Moment bounds for a linear bridge between two e_g¹ ions

The cluster has five orbitals and four electrons, with model parameters in eV:
- ions A and B: orbitals z² and x²−y² at ε = −0.2, with z² raised by 0.5; U = 4, J = 0.6
- ligand L: orbital z at ε = 0; no interaction
Each atom has Σ εᵢnᵢ + U Σ nᵢ↑nᵢ↓, plus Kanamori's (U − 5J/2)nᵢnⱼ − 2J Sᵢ·Sⱼ + J(c†ᵢ↑c†ᵢ↓cⱼ↓cⱼ↑ + h.c.) for each pair of its orbitals. The hopping −t Σσ (c†ᵢσ cⱼσ + h.c.) has t = 1.5 for A(z²)–L(z) and B(z²)–L(z).

E(S) is this finite model's lowest energy with total spin S, measured from −0.4 eV, the rounded minimum without hopping. Do high-degree operators on single atoms or bilinears between atoms give the better lower bound?

Bounds are rounded outwards (lower ones down, upper ones up). Gaps and percentages come from the printed numbers, and those marked ≤ are rounded up.

Writing n(s) for n electrons with spin s, the interacting atoms have these lowest energies at and near their fillings:
- A and B: 0(0) at 0; 1(1/2) at −0.2; 2(0) at 3.319; 2(1) at 2.3

Without hopping, a lowest state has 1(1/2) on A, 2(0) on L and 1(1/2) on B, at −0.2 − 0.2. With it, numerical eigenvectors give E(0) ≤ −2.24267, E(1) ≤ −2.23683 and E(2) ≤ 1.2878. For certified lower bounds we minimize ⟨H⟩ over symmetric moments that make ⟨X†Y⟩ positive semidefinite for X and Y in one list for the whole cluster, in a state annihilated by Σnᵢ − 4, by the total Sᶻ − S and S⁺, and by operators that lead to an impossible sector. The list always has 1, c, c† and the bilinears within each atom.

One route adds the bilinears between atoms, which gives the D, Q and G conditions. The other makes each interacting atom's density matrix positive, and adds the spin-½ parts of its cubic operators c†cc and quintic ones c†c†ccc, with adjoints, in which just one orbital, a hopping one, appears an odd number of times. For example, with A's orbitals numbered in order, the commutator of c₁↑ with that atom's energy is 0.3c₁↑ + 4n₁↓c₁↑ + 2.2n₂↑c₁↑ + 2.8n₂↓c₁↑ − 0.6S⁻₂c₁↓ + 0.6c†₁↓c₂↓c₂↑. Spin dressing adds Sᶻc↑ + S⁻c↓, with an ion's spin and another atom's hopping electron.

constraints | moments for each S | seconds | E(0) ≥ | E(1) ≥ | gap/|E(0)|
atomic density matrices | 29, 52 | 0.2 | −2.425 | −2.3103 | 8.1%
those + cubic | 47, 88 | 0.3 | −2.2460 | −2.2418 | 0.15%
those + cubic + quintic | 81, 156 | 0.7 | −2.2457 | −2.2417 | 0.14%
DQG | 44, 91 | 0.4 | −2.2519 | −2.23684 | 0.41%
DQG + atomic density matrices | 47, 96 | 0.4 | −2.2519 | −2.23684 | 0.41%
both routes | 91, 184 | 1.0 | −2.2440 | −2.23684 | 0.059%
both + spin dressing | 111, 229 | 1.6 | −2.24293 | −2.23684 | 0.012%

For the singlet, which hopping takes down to −2.24 eV, DQG leaves 3.0 times the gap that the atomic route does. The trial states put the triplet 5.84 meV above the singlet, and the table proves at least 5.83 meV. These are some uncertified optimal moments for S = 0, each rounded on its own, where a hop is Σσ (c†c + h.c.).

mean of | first row | with cubic | DQG | last row | trial state, symmetrized
electrons in A(z²) | 0.246 | 0.217 | 0.217 | 0.213 | 0.212
electrons in A(x²−y²) | 1.000 | 0.996 | 0.998 | 1.000 | 1.000
electrons in L(z) | 1.508 | 1.573 | 1.570 | 1.575 | 1.575
spin squared on A | 1.058 | 0.943 | 0.944 | 0.942 | 0.941
hop A(z²)–L(z) | 1.218 | 1.146 | 1.145 | 1.143 | 1.143
spin product of A and B | −0.952 | −0.858 | −0.810 | −0.812 | −0.811

Scaling every hopping changes the comparison as follows.

S | factor | E(S) ≤ | with cubic | gap | DQG | gap
0 | 0.25 | −0.19797 | −0.19801 | 0.020% | −0.19857 | 0.30%
0 | 0.5 | −0.71465 | −0.71511 | 0.064% | −0.7182 | 0.50%
0 | 2 | −5.9861 | −6.0097 | 0.39% | −5.9978 | 0.20%
0 | 4 | −14.1245 | −14.1839 | 0.42% | −14.1339 | 0.067%
1 | 0.25 | −0.19779 | −0.19787 | 0.040% | −0.19780 | ≤0.01%
1 | 0.5 | −0.71317 | −0.71406 | 0.12% | −0.71318 | ≤0.01%
1 | 2 | −5.97635 | −5.9890 | 0.21% | −5.97636 | ≤0.01%
1 | 4 | −14.11547 | −14.1361 | 0.15% | −14.11548 | ≤0.01%